Slowest relaxation of exchange of quanta between equally spaced levels

N particles react by
A + C ⇌ 2B, k = 1 forward, 4 back
A + D ⇌ B + C, k = 1 forward, 1 back
B + D ⇌ 2C, k = 8 forward, 2 back
at rates k·nn′/N, or k·n(n − 1)/N for like reactants. Bound the master equation's least nonzero decay rate Δ, over all compositions, as N → ∞.

All bounds are rounded outwards (lower ones down, upper ones up). The percentage width comes from the printed bounds.

Write dp/dt = −Hp/N. Detailed balance holds at A:B:C:D = 2:1:2:1, so H is similar to a sum of positive terms hᵢⱼ, one for each pair of particles. It conserves n(B) + 2n(C) + 3n(D). Two particles: H = [[1,−8], [−1,8]] on AC,BB; H = [[1,−1], [−1,1]] on AD,BC; H = [[8,−4], [−8,4]] on BD,CC; and H = 0 on any other pair. So a pair term has norm 12.

Upper bounds. The fractions obey a′ = −ac − ad + 4b² + bc, b′ = 2ac + ad − 8b² − bc − 8bd + 2c², c′ = −ac + ad + 4b² − bc + 16bd − 4c², d′ = −ad + bc − 8bd + 2c². Near an equilibrium, linear observables are eigenfunctions up to an error of order 1/√N, so each nonzero eigenvalue x of the linearized dynamics is at least Δ. Among the species present, its matrix is minus the Jacobian. For absent species it is instead minus the rate matrix of one such particle in that background, which counts as lost when a reaction leaves two of them. A search for equilibria with low x gave these examples. By composition A:B:C:D,
1:0:0:0 has [[0,0,0,0], [0,0,0,0], [0,0,1,0], [0,0,0,1]], x²(x − 1)² = 0, so Δ ≤ 1.
0:0:0:1 has [[1,0,0,0], [0,8,0,0], [0,0,0,0], [0,0,0,0]], x²(x − 1)(x − 8) = 0, so Δ ≤ 1.
1:3:36:108 has [[144,−60,−2,1], [−180,948,−143,23], [−72,−1716,292,−49], [108,828,−147,25]]/148, x²(21904x² − 208532x + 207289) = 0, so Δ ≤ 1.128.
2:1:2:1 has [[3,−10,1,2], [−5,26,−11,6], [1,−22,19,−18], [1,6,−9,10]]/6, x²(3x − 7)(3x − 22) = 0, so Δ ≤ 7/3.
1:1:4:4 has [[8,−12,0,1], [−12,52,−17,7], [0,−68,34,−17], [4,28,−17,9]]/10, x²(100x² − 1030x + 1513) = 0, so Δ ≤ (103 − 7√93)/20 ≤ 1.775.

Lower bounds. H² sums products of pair terms that coincide (≥ 0), share one particle (T) or are disjoint (R ≥ 0). If T + tR ≥ κH for n particles and some fixed t, averaging over the n-subsets of N particles gives T + tR(n − 3)/(N − 3) ≥ κH(N − 2)/(n − 2). For large N the left side is at most H², so Δ ≥ κ/(n − 2). For n = 3, κ is the least generalized eigenvalue away from the zero mode. On the classes of connected states on which H acts:
AAC,ABB: H = [[2,−8], [−2,8]], T = [[2,−8], [−2,8]], κ = 1
AAD,ABC,BBB: H = [[2,−1,0], [−2,2,−24], [0,−1,24]], T = [[2,−2,24], [−4,19,−408], [2,−17,384]], κ² − 17κ + 15 = 0, κ = (17 − √229)/2
ABD,ACC,BBC: H = [[9,−4,−2], [−8,6,−8], [−1,−2,10]], T = [[17,−8,−2], [−16,18,−40], [−1,−10,42]], 11κ² − 68κ + 89 = 0, κ = (34 − √177)/11
ACD,BBD,BCC: H = [[2,−8,−2], [−1,24,−4], [−1,−16,6]], T = [[3,−104,20], [−13,384,−70], [10,−280,50]], 5κ² − 79κ − 25 = 0, κ = (79 − 3√749)/10
ADD,BCD,CCC: H = [[2,−1,0], [−2,9,−12], [0,−8,12]], T = [[2,−9,12], [−18,81,−108], [16,−72,96]], κ(κ − 9) = 0, κ = 0
BDD,CCD: H = [[16,−4], [−16,4]], T = [[128,−32], [−128,32]], κ = 8
That proves nothing.
For n = 4, t = 1, κ is the least generalized eigenvalue away from the zero mode. On the classes of connected states on which H acts:
AAAC,AABB: H = [[3,−8], [−3,8]], T + R = [[6,−16], [−6,16]], κ = 2
AAAD,AABC,ABBB: H = [[3,−1,0], [−3,3,−24], [0,−2,24]], T + R = [[6,−4,24], [−12,40,−432], [6,−36,408]], κ² − 19κ + 32 = 0, κ = (19 − √233)/2
AABD,AACC,ABBC,BBBB: H = [[10,−4,−2,0], [−8,8,−8,0], [−2,−4,11,−48], [0,0,−1,48]], T + R = [[36,−16,−6,96], [−32,44,−64,384], [−6,−32,120,−2400], [2,4,−50,1920]], 6κ³ − 299κ² + 2434κ − 5130 = 0, κ = 3.530
AACD,ABBD,ABCC,BBBC: H = [[4,−8,−2,0], [−2,25,−4,−3], [−2,−16,8,−24], [0,−1,−2,27]], T + R = [[14,−128,12,72], [−32,442,−74,−54], [12,−296,110,−576], [6,−18,−48,558]], 47κ³ − 1876κ² + 19713κ − 21786 = 0, κ = 1.249
AADD,ABCD,ACCC,BBBD,BBCC: H = [[4,−1,0,0,0], [−4,11,−12,−24,−4], [0,−8,15,0,−8], [0,−1,0,48,−4], [0,−1,−3,−24,16]], T + R = [[12,−13,12,24,4], [−52,140,−156,−1104,92], [32,−104,174,384,−144], [4,−46,24,1920,−204], [4,23,−54,−1224,252]], 31κ⁴ − 1947κ³ + 32039κ² − 176382κ + 218760 = 0, κ = 1.726
ABDD,ACCD,BBCD,BCCC: H = [[18,−4,−2,0], [−16,7,−8,−3], [−2,−2,26,−12], [0,−1,−16,15]], T + R = [[196,−48,−52,36], [−192,64,−112,36], [−52,−28,620,−342], [48,12,−456,270]], 73κ³ − 2785κ² + 25910κ − 44784 = 0, κ = 2.233
ACDD,BBDD,BCCD,CCCC: H = [[3,−8,−2,0], [−1,40,−4,0], [−2,−32,14,−24], [0,0,−8,24]], T + R = [[8,−208,2,48], [−26,1280,−166,96], [2,−1328,372,−624], [16,256,−208,480]], 7κ³ − 374κ² + 4646κ − 1304 = 0, κ = 0.2873
ADDD,BCDD,CCCD: H = [[3,−1,0], [−3,17,−12], [0,−16,12]], T + R = [[6,−18,12], [−54,290,−204], [48,−272,192]], κ² − 18κ + 16 = 0, κ = 9 − √65
BDDD,CCDD: H = [[24,−4], [−24,4]], T + R = [[384,−64], [−384,64]], κ = 16
So Δ ≥ 0.143.

Lower bounds on Δ as n grows. Knabe's version uses only the n-particle gap ε and the pair term's norm, and the other columns are κ/(n − 2):
n | largest matrix | gap ε of H ≥ | Knabe (ε − 12)/(n − 2) | t = 0 | t = 1 | t = 100 | seconds
3 | 3 | 2.541 | none | fails (≈ −0.31) | fails (≈ −0.31) | fails (≈ −0.31) | 0.02
4 | 5 | 3.35 | none | 0.122 | 0.143 | 0.182 | 0.07
5 | 6 | 4.244 | none | 0.385 | 0.413 | 0.458 | 0.09
7 | 10 | 6.128 | none | 0.633 | 0.658 | 0.691 | 0.1
10 | 18 | 9.044 | none | 0.770 | 0.798 | 0.816 | 0.2
15 | 36 | 13.98 | 0.152 | 0.854 | 0.880 | 0.891 | 0.4
25 | 91 | 23.93 | 0.518 | 0.908 | 0.933 | 0.938 | 1

So 0.938 ≤ Δ ≤ 1, a width of 6.2% of the upper bound. A worst state (uncertified) at n = 25, t = 100 has mean composition 4:<1:8:88%, against 0:0:0:100% for the nearest tied best equilibrium above.